Temple and Lehmann bounds for a charge screened by a Gaussian cloud in the s wave

In the continuum in three dimensions, H = −½∇² + V(r) in atomic units, with V(r) = −erfc(0.25r)/r. Bound the lowest level E with ℓ = 0, using N-term polynomials in r times r e^(−r) or in r² times r e^(−0.25r²) as reduced radial functions. Errors are relative to the binding energy.

Bounds are rounded outwards (lower ones down, upper ones up). Errors and the gap come from the printed numbers; errors marked "under" are worst cases, rounded up.

Temple's bound, E ≥ ⟨H⟩ − σ²/(ρ − ⟨H⟩) with σ² = ⟨H²⟩ − ⟨H⟩², follows from (H − E)(H − ρ) ≥ 0. It needs a ρ above ⟨H⟩ and no higher than the rest of this sector's spectrum. Bargmann's limit on the number of levels, ∫ r max(−V, 0) dr/0.5 ≈ 4.514, doesn't exclude a second one, but a validated node count does, so ρ = 0. For reference, node counting gives −0.234149179 < E < −0.234149178. The tables give the N-term Ritz upper bound, that state's variance and Temple bound, and Lehmann's lower bound. Brackets give errors from the middle of the node count's interval.

For u = r e^(−r), Hu/u = 1/r − 0.5 − erfc(0.25r)/r. ⟨1/r⟩ = 1 and ⟨erfc(0.25r)/r⟩ ≈ 0.7334665, so ⟨H⟩ ≈ −0.2334665. The square is 1/r² − 1/r + 0.25 − 2 erfc(0.25r)/r² + erfc(0.25r)/r + erfc²(0.25r)/r², so ⟨H²⟩ ≈ 2.00000000 − 1.00000000 + 0.25000000 − 3.45200217 + 0.73346652 + 1.52330912 ≈ 0.0547735 and σ² ≈ 0.0002669. Temple subtracts 0.0002669/0.2335 ≈ 0.001143.
With u normalized and ru added, the matrices of 1, H and H² are S ≈ [[1, 1.5], [1.5, 3]], H ≈ [[−0.233467, −0.36402], [−0.36402, −0.259636]] and G ≈ [[0.0547735, 0.0815571], [0.0815571, 0.933228]]. From the unrounded entries, Ritz's equation is λ² − 0.1760311λ − 0.09585863 ≈ 0. Lehmann's bound, the best Temple bound in the span, is the root below ρ of det(G − ρH − λ(H − ρS)), here λ² − 2.402454λ − 0.6184746 ≈ 0.
N | Ritz | its σ² | its Temple bound | Lehmann
1 | −0.23346 (0.29%) | 0.000267 | −0.23461 (0.20%) | −0.23461 (0.20%)
2 | −0.23386 (0.12%) | 0.000679 | −0.2368 (1.1%) | −0.23454 (0.17%)
3 | −0.2341367 (0.0053%) | 0.0000782 | −0.23448 (0.14%) | −0.234186 (0.016%)
4 | −0.234149139 (0.000017%) | 5.46×10⁻⁸ | −0.23414938 (0.000086%) | −0.23414930 (0.000052%)
6 | −0.2341491786 (under 3×10⁻⁷%) | 4.61×10⁻⁹ | −0.234149199 (8.8×10⁻⁶%) | −0.2341491803 (under 1×10⁻⁶%)
At N = 6 (1.1 s), the Ritz state's innermost 1% of probability carries 88% of σ², and its outermost 1% carries 1%.

For u = r e^(−0.25r²), Hu/u = 0.75 − 0.125r² − erfc(0.25r)/r. ⟨r²⟩ = 3 and ⟨erfc(0.25r)/r⟩ ≈ 0.531923, so ⟨H⟩ ≈ −0.156923. The square is 0.5625 − 0.1875r² + 0.015625r⁴ − 1.5 erfc(0.25r)/r + 0.25r erfc(0.25r) + erfc²(0.25r)/r², so ⟨H²⟩ ≈ 0.562500 − 0.562500 + 0.234375 − 0.797885 + 0.206859 + 0.638188 ≈ 0.2815 and σ² ≈ 0.2569. Temple subtracts 0.2569/0.1569 ≈ 1.637.
Adding r²u gives S ≈ [[1, 3], [3, 15]], H ≈ [[−0.156923, −0.452436], [−0.452436, 1.44568]] and G ≈ [[0.281537, 0.327217], [0.327217, 3.1297]]. From the unrounded entries, Ritz's equation is λ² − 0.301076λ − 0.0719266 ≈ 0. Lehmann's is λ² + 0.491198λ − 1.79363 ≈ 0.
N | Ritz | its σ² | its Temple bound | Lehmann
1 | −0.1569 (33%) | 0.257 | −1.80 (669%) | −1.80 (669%)
2 | −0.157 (33%) | 0.262 | −1.83 (682%) | −1.61 (588%)
3 | −0.198 (15%) | 0.255 | −1.49 (536%) | −1.095 (368%)
4 | −0.200 (15%) | 0.269 | −1.55 (562%) | −1.063 (354%)
6 | −0.213 (9.0%) | 0.272 | −1.49 (536%) | −0.908 (288%)
8 | −0.219 (6.5%) | 0.271 | −1.46 (524%) | −0.829 (254%)
At N = 8 (1.7 s), the Ritz state's innermost 1% of probability carries 81% of σ², and its outermost 1% carries 1%.

With ρ = 0, the tables give at best −0.2341491803 ≤ E ≤ −0.2341491786, a gap of 7.3×10⁻⁷%.